An interlayer exciton in a magnetic field

The carriers' planes are d = 0.2 apart, so v = 1/√(r² + 0.04). In excitonic units the relative motion in the continuum plane has H = −½∇² + V, with V = −v + 0.125r² for equal masses and zero pseudomomentum in a field B = 1. Enclose E, the lowest level with angular momentum m = 1.

Bounds are rounded outwards (lower ones down, upper ones up), and coefficients so as to lower each tangent and raise the parabola. Gaps and percentages come from the printed numbers.

On radial functions, with measure r dr, H = −½(d²/dr² + (1/r)d/dr) + 0.5/r² + V. Near 0, v ≈ 5 − 62.5r², and far out v ≈ 1/r − 0.02/r³. Since V ≥ −1/r, the Coulomb level with no nodes, n = 3/2, gives E ≥ −1²/(2·1.5²) = −2/9. V is convex in 1/r, so it lies above its tangent at r = 1.3, 0.616 − 1.515/r. Hence E ≥ 0.616 − 1.515²/(2·1.5²) ≥ 0.105. V is concave in r², so it lies below the parabola −0.872 + 0.2247r² that touches at r = 1.7. Its frequency is ω = √0.4494, so E ≤ −0.872 + 2ω ≤ 0.469.

The positive function ψ = r (r + 9.8)^(48.02) exp(−5.38r) has
  Hψ/ψ = V − 14.4722 + 0.72/r + 265.6976/(r + 9.8) − 1128.9502/(r + 9.8)².
Interval arithmetic shows that this exceeds 0.29 everywhere, so by Barta's theorem E does too.
Some values, each from the unrounded v:
r | r·v | V | tangent | parabola | Hψ/ψ
0.05 | 0.243 | −4.85 | −29.7 | −0.871 | 10.4
0.2 | 0.707 | −3.53 | −6.96 | −0.863 | 0.878
0.4 | 0.894 | −2.22 | −3.17 | −0.836 | 0.309
0.8 | 0.970 | −1.13 | −1.28 | −0.728 | 0.313
1 | 0.981 | −0.856 | −0.899 | −0.647 | 0.315
2 | 0.995 | 0.00248 | −0.142 | 0.0268 | 0.299
4 | 0.999 | 1.75 | 0.237 | 2.72 | 0.783
8 | 1.00 | 7.88 | 0.427 | 13.5 | 4.86

Temple's E ≥ ⟨H⟩ − variance/(ρ − ⟨H⟩) needs a floor ρ under all but one level of m = 1. The tangent at r = 2, with n = 5/2, gives 1.495 − 2.986²/(2·2.5²) ≥ 0.781. Counting nodes in a staircase below V gives ρ = 1.4. The trial φ = r (1 + 1.7r)exp(−1.7r) has Hφ = r (5.78 − 2.4565r)exp(−1.7r) + Vφ, so ⟨H⟩ ≈ 0.72250 − 0.76982 + 0.37846 = 0.33114, the first term being kinetic, with variance 0.0319. Subtracting 0.0319/1.07 gives E ≥ 0.301.

Lehmann's and Ritz's bounds from r (1 + αr)exp(−αr), with a geometric sequence of α chosen afresh in each row. The moments (uncertified) are Ritz's, and the variance is that of the mixture with the highest Temple bound. Gaps are relative to the last ⟨v⟩.
functions | first α | ratio | ⟨r⟩ | ⟨v⟩ | variance | lower | upper | gap/⟨v⟩ | seconds, given the α
1 | 1.7 | – | 1.59 | 0.770 | 0.032 | 0.301 | 0.332 | 0.041 | 0.1
2 | 1.2 | 1.2 | 1.59 | 0.755 | 0.022 | 0.309 | 0.323 | 0.018 | 0.01
3 | 2.3 | 1.2 | 1.56 | 0.762 | 0.011 | 0.3136 | 0.3189 | 0.0070 | 0.02
5 | 1 | 1.3 | 1.57 | 0.757 | 0.0056 | 0.3166 | 0.3178 | 0.0016 | 0.02
8 | 2 | 1.2 | 1.57 | 0.757 | 5.5e-5 | 0.317339 | 0.317374 | 4.6e-5 | 0.03
12 | 1 | 1.2 | 1.57 | 0.757 | 3.2e-6 | 0.3173674 | 0.3173698 | 3.2e-6 | 0.05
17 | 0.9 | 1.2 | 1.57 | 0.757 | 7.8e-8 | 0.317369471 | 0.317369542 | 9.4e-8 | 0.06

So 0.317369471 ≤ E ≤ 0.317369542. Half of the variance comes from r < 3.2 with one function, and from r < 6.4 with 17. Relative to ⟨v⟩, the earlier lower bounds fall short of the best upper one by 71% (Coulomb), 28% (tangent) and 3.6% (Barta).

Varying B:
B | tangent | parabola | lower | upper
0.35 | −0.1569 | 0.016 | −0.09922 | −0.09918
0.7 | −0.0253 | 0.2478 | 0.11096 | 0.11103
1 | 0.105 | 0.469 | 0.31736 | 0.31737
1.4 | 0.31 | 0.78 | 0.61303 | 0.61305
2.8 | 1.092 | 1.945 | 1.74108 | 1.74111